Free energy of the spin-½ XYZ model on the bilayer honeycomb lattice at T = 10

The infinite bilayer honeycomb lattice has sites A, B, C and D in each cell (x,y). The bonds are A–B, A–C, A–C(−1,0), A–C(0,−1), B–D, B–D(−1,0), B–D(0,−1), C–D and their translates, where a bare letter means cell 0. Each site has Pauli matrices X, Y, Z, and H is the sum of XᵢXⱼ − 2 YᵢYⱼ + 3 ZᵢZⱼ over bonds. Bound f = −T ln tr e^(−H/T) per site.

Bounds are rounded outwards (lower ones down, upper ones up). Gaps and their scale Δ come from the printed numbers, and Δ is rounded up.

Cover the lattice with copies of a tile of N sites. The product of their Gibbs states gives Nf ≤ −T ln tr e^(−H_tile/T) + ⟨cut bonds⟩ (Gibbs–Bogoliubov). For a lower bound, put bonds related by H's symmetries in one class, and divide each coupling in the tile by the share of its class that the tiles keep. H is then the mean of that tiling's symmetric images, and as f is concave in H, Nf is at least the scaled tile's free energy.

The tile 1 = A, 2 = B, 3 = C, 4 = D has these levels.
even number of ↓: the characteristic polynomial has the factor E³ − 224E − 768, and the levels are −12.808, −12, −3.645, 0 (×3), 12, 16.452
odd number of ↓: −8, −4, 0 (×4), 4, 8
With them unrounded, the trace is e^(1.28) + e^(6/5) + e^(4/5) + e^(2/5) + e^(0.36) + … ≈ 20.69, and the cut bonds average zero, so f ≤ −7.5741. Scaling 1–3, 2–4 by 3 makes the trace e^(2.68) + e^(12/5) + e^(8/5) + e^(6/5) + e^(1.07) + … ≈ 45.94476, so f ≥ −9.5686.

These are the bounds from the most compact tiles found, with times that leave out that search.
N | bonds kept | f ≥ | f ≤ | time
4 | 4 of 8 | −9.5686 | −7.5741 | 0.01 s
8 | 10 of 16 | −8.9517 | −7.7326 | 0.03 s

Now order the sites by y, then x, then letter. Give each a shield, a few earlier sites, and let h be its bonds to earlier sites. By strong subadditivity, f is at least the mean over sites of ⟨h⟩ − T[S(site and shield) − S(shield)]. Each term alone is at least −T ln λmax(R), where R is e^(−h/T) traced over the site.
A has the earlier neighbours C(−1,0), C(0,−1), and R has eigenvalues 2.000, 2.176, 2.385, 2.511. Its shield then grows by D(−1,0), D(0,−1), C(1,−1).
B has the earlier neighbours A, D(−1,0), D(0,−1), and R has eigenvalues 2.131 (×4), 2.383 (×2), 3.002 (×2). Its shield then grows by D(1,−1), C(1,−1).
C has the earlier neighbour A, and R = 2.131. Its shield then grows by B, C(1,−1), D(1,−1), C(−1,0).
D has the earlier neighbours C, B, and R has eigenvalues 2.000, 2.176, 2.385, 2.511. Its shield then grows by D(1,−1), C(1,−1), D(−1,0).
So −(5/2) ln(2.511 × 3.002 × 2.131 × 2.511) gives f ≥ −9.25. The Markov entropy decomposition instead minimizes that mean over density matrices that agree wherever their images under H's symmetries overlap, with shields grown to k sites. Its gap to the best tiling's f ≤ −7.7326 is given relative to Δ = 1.33, the most that the best lower bound lets f lie below −T ln 2.
k | unknown averages | f ≥ | gap/Δ | time
1 | 27 | −8.8387 | 83% | 0.2 s
2 | 27 | −8.5451 | 61% | 0.2 s
3 | 99 | −8.3702 | 48% | 0.3 s
4 | 294 | −8.2885 | 42% | 0.9 s
5 | 1161 | −8.2590 | 40% | 13 s

These are some uncertified averages in the density matrices that attain those bounds.
average | k = 1 | k = 2 | k = 5
⟨XX⟩ on A, B | −0.011 | −0.030 | −0.031
⟨YY⟩ on A, B | 0.151 | 0.171 | 0.162
⟨ZZ⟩ on A, B | −0.482 | −0.384 | −0.350
⟨XX⟩ on A, C | −0.012 | −0.021 | −0.033
⟨YY⟩ on A, C | 0.152 | 0.169 | 0.153
⟨ZZ⟩ on A, C | −0.479 | −0.417 | −0.326
⟨ZZ⟩ on C(−1,0), C(0,−1) | 0.853 | 0.798 | 0.176
⟨ZZ⟩ on A, D(−1,0) | 0.854 | 0.338 | 0.211

With translations as the only lattice symmetry, k = 3 gives −8.4915. For comparison, the high-temperature series −T ln 2 − 14T⁻¹ + 12T⁻² + (245/6)T⁻³ is no bound. It is set beside the bounds on f here.
T | k = 3 ≥ | tiles ≤ | series
40 | −28.073 | −27.939 | −28.068
20 | −14.560 | −14.281 | −14.528
10 | −8.371 | −7.732 | −8.171
5 | −6.344 | −4.936 | −5.459
5/2 | −6.110 | −4.110 | −2.800